Exactly solvable pieces for the SU(6) Heisenberg model on the bond-decorated triakis triangular lattice, J = (1, 2/3, 2/3)

SU(6) spins, each with six colours, sit on the infinite triakis triangular lattice with an extra site on every bond. Its 2D cell has twelve sites (A, B1, B2, C1 to C3, D1 to D6), and C1(0,−1) is C1 shifted by (0,−1) cells. Each cell's 18 bonds form three symmetry classes:
class 1, J₁ = 1: A–C1, A–C1(0,−1), A–C2, A–C2(1,0), A–C3, A–C3(−1,1) (making a connected net)
class 2, J₂ = 2/3: A–D1, A–D2, A–D3, A–D4, A–D5, A–D6(−1,0) (making six-arm stars)
class 3, J₃ = 2/3: B1–D1, B1–D2(0,1), B1–D6, B2–D3, B2–D4(0,−1), B2–D5(−1,0) (making three-arm stars)
H = Σ J Pᵢⱼ counts each bond once, and Pᵢⱼ swaps two sites' colours. Bound the ground-state energy per site, e.

Decimal bounds are rounded outwards (lower ones down, upper ones up). Gaps and percentages come from the printed numbers.

Let pₖ be the mean of ⟨P⟩ over class k. The classes have 1/2, 1/2 and 1/2 bonds per site, so e = (1/2)p₁ + (1/3)p₂ + (1/3)p₃. An operator inequality on a small piece, averaged over its symmetry copies, constrains p₁, p₂ and p₃ in any state. Minimizing e under such constraints gives a lower bound. A piece's sites are numbered as listed. The sum C of all swaps within a set equals Σ (column − row) over the boxes of its Young diagram, which has at most six rows, and subsets' diagrams combine by the Littlewood–Richardson rule. Diagrams are given by row lengths, in the order of the C terms.

Single bonds allow −1 ≤ p₁, p₂, p₃ ≤ 1, so e ≥ −7/6, with the optimum p = (−1, −1, −1).

Stars.
(a) On the six-arm star {A, C1, C2, C3, C1(0,−1), C2(1,0), C3(−1,1)}, P₁₂+P₁₃+P₁₄+P₁₅+P₁₆+P₁₇ = C(1…7) − C(2…7) has minimum −5, at [2,1⁵] [2,1⁴] (C = −14, −9), and next −4, for example at [2,2,1³] [2,2,1,1] (C = −9, −5). Its six bonds of class 1 give 6p₁ ≥ −5, which the last optimum's −6 violates.
(b) On the twelve-arm star {A, C1, C2, C3, D1, D2, D3, D4, D5, C1(0,−1), C2(1,0), D6(−1,0), C3(−1,1)}, P₁₂+P₁₃+P₁₄+P₁₅+P₁₆+P₁₇+P₁₈+P₁₉+P₁,₁₀+P₁,₁₁+P₁,₁₂+P₁,₁₃ = C(1…13) − C(2…13) has minimum −5, at [3,3,2³,1] [3,3,2³] (C = −17, −12), [3³,2,1,1] [3³,2,1] (C = −14, −9), [4,2⁴,1] [4,2⁴] (C = −15, −10) and others, and next −4. Its six class-1 and six class-2 bonds give 6p₁ + 6p₂ ≥ −5, which the last optimum's −12 violates.
By p₃ ≥ −1, (a) and (b), e = (1/3)p₃ + (1/36)(6p₁) + (1/18)(6p₁ + 6p₂) ≥ −1/3 − 5/36 − 5/18 = −3/4, now at p = (−5/6, 0, −1).

Trial states give upper bounds.
A group of n sites, antisymmetrized in n colours, has P = −1 inside. Between groups of n and m sites with s colours in common, ⟨P⟩ = s/(nm).
Colour {A, C1, C2, C3} with 1,2,3,4, {B1, D1, D6, D2(0,1)} with 1,2,5,6 and {B2, D3, D4(0,−1), D5(−1,0)} with 1,2,5,6, and repeat in every cell. Then p₁ = (3 × (−1) + 3 × 1/4)/6 = −3/8, p₂ = 1/8 and p₃ = −1, so e ≤ −23/48 < −0.4791.
Colour {A, C1, C2, D5, D6(−1,0), C3(−1,1)} with 1,2,3,4,5,6, {B1, D1, D2(0,1)} with 1,2,3 and {B2, D3, D4(0,−1)} with 1,2,3, and repeat in every cell. Then p₁ = (3 × (−1) + 3 × 1/6)/6 = −5/12, p₂ = (2 × (−1) + 4 × 1/6)/6 = −2/9 and p₃ = (4 × (−1) + 2 × 1/6)/6 = −11/18, so e ≤ −35/72 < −0.4861.
Random colours have e = 7/36, and the second state gains 49/72 on that.

Each row keeps the pieces above it, except in the last column. Gaps run from the exact fractions above to the −35/72 of the second state, relative to that gain.
pieces added | inequalities kept for these pieces (the strongest for each left side) | e ≥ | gap | e ≥ from these and single bonds
single bonds | 6 | −1.1667 | 100% | −1.1667
stars | 9 | −0.7500 | 39% | −0.7500
Of the inequalities kept in all rows together, seven aren't printed above, as no bound in the table needs them.

So −0.7500 ≤ e ≤ −0.4861. The second state leaves slack 7/18 in p₃ ≥ −1, 5/2 in (a) and 7/6 in (b). Multiplied by 1/3, 1/36 and 1/18, that is 49%, 26% and 25% of the gap of 19/72. With e ≤ −35/72, the inequalities above force −0.834 ≤ p₁ ≤ 0.362; p₂ ≤ 0.792; p₃ ≤ −0.208. Separable pairs have p₃ ≥ 0, so there are entangled bonds in class 3.

With unweighted pieces alone, the bound depends on the number of colours as follows:
colours | inequalities that decide | e ≥
2 | 3p₃ ≥ −1 (three-arm star); 6p₁ ≥ −1 (six-arm star); 6p₁ + 6p₂ ≥ −1 (twelve-arm star) | −7/36
3 | 3p₃ ≥ −2 (three-arm star); 6p₁ ≥ −2 (six-arm star); 6p₁ + 6p₂ ≥ −2 (twelve-arm star) | −7/18
4 | p₃ ≥ −1 (bond); 6p₁ ≥ −3 (six-arm star); 6p₁ + 6p₂ ≥ −3 (twelve-arm star) | −7/12
5 | p₃ ≥ −1 (bond); 6p₁ ≥ −4 (six-arm star); 6p₁ + 6p₂ ≥ −4 (twelve-arm star) | −2/3
6 | p₃ ≥ −1 (bond); 6p₁ ≥ −5 (six-arm star); 6p₁ + 6p₂ ≥ −5 (twelve-arm star) | −3/4
8 | p₁ ≥ −1 (bond); p₃ ≥ −1 (bond); 6p₁ + 6p₂ ≥ −7 (twelve-arm star) | −8/9